Completing the square for H₈⁷⁺ as a staggered trigonal dumbbell

Nucleus 1 (charge 1) is at (0,0,0.48); nucleus 2 (charge 1) is at (0,0,−0.48); nuclei 3–5 (charge 1) are at height z = 0.96, 0.72 from the z axis, at azimuths 0°, 120° and 240°; nuclei 6–8 (charge 1) are at height z = −0.96, 0.72 from the z axis, at azimuths 60°, 180° and 300°. They are held fixed. An electron in ℝ³, at distances r₁, …, r₈ from them, has H = −½Δ − 1/r₁ − … − 1/r₈ in atomic units. We bound its ground energy E from below by an inequality that holds point by point.

Bounds are rounded outwards (lower ones down, upper ones up), and the proved floor on W also leaves a small margin. Gaps, and the percentages of them closed, come from the printed numbers.

For any real vector field F, ‖∇ψ + Fψ‖² ≥ 0 shows that E is at least the infimum of W = V + ½div F − ½|F|², V being H's potential. With unit vectors uᵢ pointing away from the nuclei, div uᵢ = 2/rᵢ. So F = u₁ + u₂ + u₃ + u₄ + u₅ + u₆ + u₇ + u₈ cancels V exactly, but reaches |F| = 8 far away and proves only E ≥ −32.

The point group D₃d makes the sites within {1,2} and {3–8} equivalent. The distances are
site | to 1 | to 2 | to 3 | to 4 | to 5 | to 6 | to 7 | to 8
1 | 0 | 0.96 | 0.865 | 0.865 | 0.865 | 1.61 | 1.61 | 1.61
3 | 0.865 | 1.61 | 0 | 1.25 | 1.25 | 2.05 | 2.4 | 2.05

Keep those cusps but let F = Σ fᵢuᵢ weaken with tᵢ = rᵢ/(rᵢ + 1.2). Then V + ½div F = Σ [(fᵢ − Zᵢ)/rᵢ + ½uᵢ·∇fᵢ], Zᵢ being the charges. Tuning the coefficients, and then searching among round ones nearby, gives
f₁ = 1 − 1.5t₁ − t₁² + 1.5t₁t₂ + 1.5t₁(t₃+t₄+t₅) − 0.5t₁(t₆+t₇+t₈),
f₃ = 1 − 2t₃ − 2t₃² + 0.5t₃(t₄+t₅) + 1.5t₃t₇,
and the others by symmetry. Far away every t is 1, so Σ fᵢ = 2×3 + 6×(−0.5) = 3 and W = −4.5. At some nearer points, in floating point, with W from the two rounded columns before it:
point | all tᵢ | all fᵢ | V + ½div F | ½F² | W
centroid | 0.29 0.29 0.50 0.50 0.50 0.50 0.50 0.50 | 1.04 1.04 0.13 0.13 0.13 0.13 0.13 0.13 | −6.206 | 0.000 | −6.206
midway 1–3 | 0.27 0.51 0.27 0.45 0.45 0.60 0.62 0.60 | 0.96 1.27 0.70 0.26 0.26 −0.14 −0.41 −0.14 | −5.835 | 0.471 | −6.306
midway 3–4 | 0.33 0.55 0.34 0.34 0.47 0.62 0.64 0.64 | 0.93 1.40 0.55 0.55 0.21 −0.17 −0.37 −0.37 | −5.381 | 1.193 | −6.574
midway 1–6 | 0.40 0.27 0.53 0.53 0.57 0.40 0.50 0.50 | 1.10 1.03 0.07 0.07 −0.16 0.42 0.13 0.13 | −5.832 | 0.738 | −6.570
midway 3–6 | 0.40 0.40 0.46 0.53 0.57 0.46 0.57 0.53 | 1.10 1.10 0.30 0.07 −0.12 0.30 −0.12 0.07 | −5.252 | 1.320 | −6.572
At a nucleus W stays finite, but can depend on the direction of approach: −6.54 ± 0.16 at 1 and −5.98 ± 0.60 at 3. The lowest value that a search finds is −6.748, at the distances 0.39, 1.0, 0.80, 0.80, 1.2, 1.5, 1.7, 1.7 from the nuclei. Points prove nothing between them, so interval arithmetic covers space, up to symmetry, with about 10000 boxes, and proves W ≥ −6.76 in all of them and beyond. Hence E ≥ −6.76.

W is concave in the coefficients, so tuning them is a convex problem. The proved floors below come from unrounded coefficients, tuned with a penalty on their size and a margin far away to spare boxes; the last column is the optimum without those, on sample points and uncertified. If ten million boxes give no proof, the penalty is raised, and the table counts only the last try. Gaps are measured from the top of −6.4374 ≤ E ≤ −6.4355, which 17 Sturmian shells give in 2.1 s.
terms in fᵢ | coefficients | E ≥ | gap/(−E) | boxes | time | optimum
tᵢ | 2 | −8.24 | 28% | 2000 | 0.2 s | −8.22
up to tᵢ² | 4 | −7.23 | 12% | 90000 | 0.4 s | −7.20
up to tᵢ⁴ | 8 | −6.93 | 7.7% | 30000 | 0.4 s | −6.90
up to tᵢ², tᵢtⱼ | 12 | −6.59 | 2.4% | 600000 | 5.0 s | −6.56
up to tᵢ³, tᵢtⱼ | 14 | −6.513 | 1.2% | 5000000 | 37 s | −6.506
up to tᵢ⁴, tᵢtⱼ, tᵢ²tⱼ, tᵢtⱼ² | 32 | −6.481 | 0.71% | 7000000 | 52 s | −6.445

From the optimum −7.20, two more powers of tᵢ close 39% of the gap, and the products tᵢtⱼ instead close 84%. Leaving out one product and its symmetric partners lowers the optimum −6.56 to −6.62 for t₁t₆ (1.61 apart), −6.61 for t₁t₃ (0.865 apart) and −6.59 for t₁t₂ (0.96 apart), but widens the fourth row's optimal gap by under a fifth for t₃t₄ (1.25 apart), t₃t₆ (2.05 apart) or t₃t₇ (2.4 apart).